Ground-state bootstrap of a loop of three Josephson junctions

Superconducting islands 1 and 2 and the ground, 0, are joined by the junctions 1–0 (area 2), 1–2 (two pairs at a time, flux phase π) and 2–0. A junction of the default area, 1, has capacitance C and Josephson energy 0.5, in units of e²/2C. A further capacitance 0.5C joins 1–2. H = 4nᵀc⁻¹n + V, where c is the capacitance matrix in units of C, nⱼ = −i ∂/∂φⱼ counts Cooper pairs, with no cut-off, and
  V = −cos φ₁ − 0.5 cos φ₂ + 0.5 cos(2φ₁ − 2φ₂).
Bound the ground energy E₀ on both sides.

Bounds, including derived ones, are rounded outwards (lower ones down, upper ones up). Gaps and growth factors come from the printed numbers, and keep two significant digits.

Here c = [3.5, −1.5; −1.5, 2.5], so the charging energy is (20n₁² + 24n₁n₂ + 28n₂²)/13. The ground state is invariant under (φ₁, φ₂) → (−φ₁, −φ₂). For an angle θ, write i[H, θ] = 2κm with [θ, m] = i, and V′ = i[m, V]. The stationarity of m sin tθ is the recursion 2κt⟨m cos tθ m⟩ = ⟨V′ sin tθ⟩ − ½κt³⟨cos tθ⟩. For instance, at t = 1:
  θ = 2φ₁ − 2φ₂: κ = 96/13, m = (n₁ − 2n₂)/6, V′ = (sin φ₁ − sin φ₂ − 3 sin(2φ₁ − 2φ₂))/6
    ⟨m cos θ m⟩ = (−39 + 13⟨cos(2φ₁ − φ₂)⟩ + 13⟨cos(φ₁ − 2φ₂)⟩ − 576⟨cos(2φ₁ − 2φ₂)⟩ − 13⟨cos(3φ₁ − 2φ₂)⟩ − 13⟨cos(2φ₁ − 3φ₂)⟩ + 39⟨cos(4φ₁ − 4φ₂)⟩)/2304
  θ = φ₁: κ = 20/13, m = n₁ + 0.6n₂, V′ = sin φ₁ + 0.3 sin φ₂ − 0.4 sin(2φ₁ − 2φ₂)
    ⟨m cos θ m⟩ = (130 − 200⟨cos φ₁⟩ − 130⟨cos 2φ₁⟩ − 39⟨cos(φ₁ + φ₂)⟩ + 39⟨cos(φ₁ − φ₂)⟩ − 52⟨cos(φ₁ − 2φ₂)⟩ + 52⟨cos(3φ₁ − 2φ₂)⟩)/800
  θ = φ₂: κ = 28/13, m = (3n₁ + 7n₂)/7, V′ = (6 sin φ₁ + 7 sin φ₂ + 8 sin(2φ₁ − 2φ₂))/14
    ⟨m cos θ m⟩ = (91 − 392⟨cos φ₂⟩ − 78⟨cos(φ₁ + φ₂)⟩ + 78⟨cos(φ₁ − φ₂)⟩ − 91⟨cos 2φ₂⟩ − 104⟨cos(2φ₁ − φ₂)⟩ + 104⟨cos(2φ₁ − 3φ₂)⟩)/1568

For a real periodic F, H is the local energy ε = (H exp F)/exp F plus a positive form in the operators ∂ⱼ − ∂ⱼF. Take
  F = 0.42 cos φ₁ + 0.16 cos φ₂ − 0.06 cos(2φ₁ − 2φ₂)
  ∂₁F = −0.42 sin φ₁ + 0.12 sin(2φ₁ − 2φ₂)
  ∂₂F = −0.16 sin φ₂ − 0.12 sin(2φ₁ − 2φ₂)
  ε = (−2869 − 5750 cos φ₁ − 2525 cos φ₂ + 2205 cos 2φ₁ + 1008 cos(φ₁ + φ₂) − 1008 cos(φ₁ − φ₂) + 448 cos 2φ₂ + 384 cos(2φ₁ − φ₂) + 504 cos(φ₁ − 2φ₂) + 925 cos(2φ₁ − 2φ₂) − 504 cos(3φ₁ − 2φ₂) − 384 cos(2φ₁ − 3φ₂) + 216 cos(4φ₁ − 4φ₂))/16250
A sum of squares proves ε ≥ −0.56, so E₀ ≥ −0.56.

At level L, an operator O combines products of up to L of V's exponentials, and of up to L − 1 with one nⱼ. Every state has ⟨O†O⟩ ≥ 0, and the ground state is stationary and has ⟨O†[H, O]⟩ ≥ 0 too. The least and greatest ⟨H⟩ that they allow bound E₀, by exactly checked semidefinite duals. The gap is from the lower bound to the best trial energy, relative to the energy gained from V, −E₀ ≈ 0.356.

L | operators | lower, from ⟨O†O⟩ alone | lower | upper | gap | seconds
1 | 9 | −0.617 | −0.457 | none | 0.28 | 0.08
2 | 39 | −0.366 | −0.35625 | 0.745 | 0.0012 | 0.7
3 | 103 | −0.35648 | −0.355819715 | 0.140 | 5.6×10⁻⁸ | 18

Trial states give E₀ ≤ −0.336 (a product state) and E₀ ≤ −0.355819695 (all |nⱼ| ≤ 15). The bootstrap's upper bound can't pass about −0.070, the ground energy with n shifted by (0.5, 0.5), whose commutators are the same. With constraints left out at level 2:

restriction | lower | distance from the best trial energy grows by
no exponential multiplies an nⱼ | −0.368 | ×28
no product of two exponentials | −0.375 | ×45
no new operator uses 2φ₁ − 2φ₂ | −0.3618 | ×14
no new operator uses φ₁ | −0.404 | ×110
no new operator uses φ₂ | −0.367 | ×26

The constraints bound other means too. The last two columns are uncertified.

mean of | certified at level 2, with ⟨H⟩ ≤ the trial energy | an optimum of ⟨O†O⟩ ≥ 0 at level 1 | product state
cos φ₁ | [0.492, 0.511] | 0.60 | 0.49
cos(2φ₁ − 2φ₂) | [−0.0657, −0.0623] | −0.26 | 0.0013
cos φ₂ | [0.219, 0.233] | 0.47 | 0.22
n₁² | [0.147, 0.160] | 0.16 | 0.14
n₁n₂ | [−0.0134, −0.0113] | −0.043 | 0 within 10⁻⁴
n₂² | [0.0343, 0.0385] | 0.082 | 0.024

O = −sin φ₁ + 0.4 sin φ₂ has zero mean, ⟨O[H, O]⟩ ≤ 0.945 and ⟨O²⟩ ≥ 0.508, so E₁ − E₀ ≤ 1.861 (diagonalization gives 1.417). Second-order perturbation theory gives −0.4000, which is provably too low.